Barta's bound for the XY model on a 12-site fragment of the simple cubic lattice

For 12 spins 1/2, H = Σ (SᵢˣSⱼˣ + SᵢʸSⱼʸ) over 15 bonds: 1–2, 1–6, 2–3, 2–7, 3–8, 4–5, 4–6, 5–7, 5–11, 6–7, 7–8, 7–9, 8–10, 9–10, 9–12. Bound the lowest energy E with total Sᶻ = 0, and the step from E to the lowest energy with Sᶻ = 1.

Bounds are rounded outwards (lower ones down, upper ones up) unless marked “about”. Errors and the step's range come from the printed bounds.

Rotating the sublattice {2,5,6,8,9} by π about z (Marshall) makes every exchange element −1/2, so E ≥ min Hψ/ψ for any ψ > 0 on the 924 configurations with 6 spins down. If a counts antiparallel bonds, ψ = 1 has Hψ/ψ = −0.5a. As a is at most 14 and averages 15×2×6×6/(12×11) = 90/11, −7 ≤ E ≤ −4.090.

Take ψ = tᵃ with t = 1.12. Exchanging an antiparallel bond's spins adds −½t^(the change in a) to the diagonal energy. The worst configuration at each a:
a | configurations | down spins of the worst | Hψ/ψ
14 | 4 | {2,5,6,8,9,11} | −½(t⁻¹ + t⁻² + 7t⁻³ + t⁻⁴ + 4t⁻⁶) ≥ −4.668
13 | 12 | {1,3,4,7,9,11} | −½(t + 1 + t⁻¹ + 2t⁻² + 5t⁻³ + 3t⁻⁴) ≥ −5.037
12 | 14 | {1,2,4,8,9,11} | −½(t + 2 + 3t⁻¹ + 3t⁻² + 3t⁻³) ≥ −5.163
11 | 56 | {1,3,4,8,9,11} | −½(t² + t + 2 + 5t⁻¹ + t⁻² + t⁻³) ≥ −5.174
10 | 118 | {1,3,4,5,9,10} | −½(2t² + 2t + 2 + 4t⁻¹) ≥ −5.161
9 | 168 | {1,6,7,8,9,11} | −½(t³ + 2t² + 2t + 2 + 2t⁻¹) ≥ −4.970
8 | 220 | {2,3,4,5,7,9} | −½(t³ + 3t² + 3t + 1) ≥ −4.765
7 | 176 | {1,2,5,7,9,11} | −½(t⁴ + 2t³ + t² + 2t + 1) ≥ −4.439
6 | 110 | {1,3,4,6,8,10} | −½(2t⁴ + 2t³ + 2t) ≥ −4.099
5 | 36 | {2,3,5,7,8,11} | −½(2t⁴ + 3t³) ≥ −3.681
4 | 10 | {1,2,3,6,7,8} | −½(2t⁴ + 2t³) ≥ −2.979
So E ≥ −5.174. Raising t worsens the row a = 10, and lowering it a = 11. Numerically, those values of a hold 23% and 15% of the true state's weight.

For comparison, a star of d bonds with Sᶻ = m has its lowest level at −Δ/4 − ½√((d+1)²/4 + (Δ² − 1)m²) if |m| ≤ (d − 1)/2, where Δ = 0 is the zz coupling. Its polarized states, at Δd/4, lie higher. H is the sum of the stars of 3 bonds around {2,5,6,8,9}, with the minima −4/4, so E ≥ −5×1 = −5.

The eigenvector certifies −4.48879 ≤ E ≤ −4.48878. Barta's and Rayleigh's bounds, each optimized, with parameters counted after symmetry and errors relative to that upper end:
  tᵃ (1 parameter): −5.167 (15%) and −4.380 (2.4%)
  a factor per bond (8 parameters): −4.810 (7.2%) and −4.445 (0.98%)
  + pairs at distance 2 (19 parameters): −4.638 (3.3%) and −4.4815 (0.16%)
  + all pairs (29 parameters, 0.1 s): −4.564 (1.7%) and −4.4862 (0.057%)
Rayleigh's best t is about 1.184, and at its unrounded value Barta's bound is about −5.3.

With 5 spins down, such functions give [−4.502, −4.3851]. So by them alone the step lies between −4.502 + 4.4862 = −0.0158 and −4.3851 + 4.564 = 0.1789, which doesn't even show its sign. That sector's eigenvector certifies [−4.38928, −4.38927], and the two eigenvectors narrow the difference to [0.0995, 0.09952].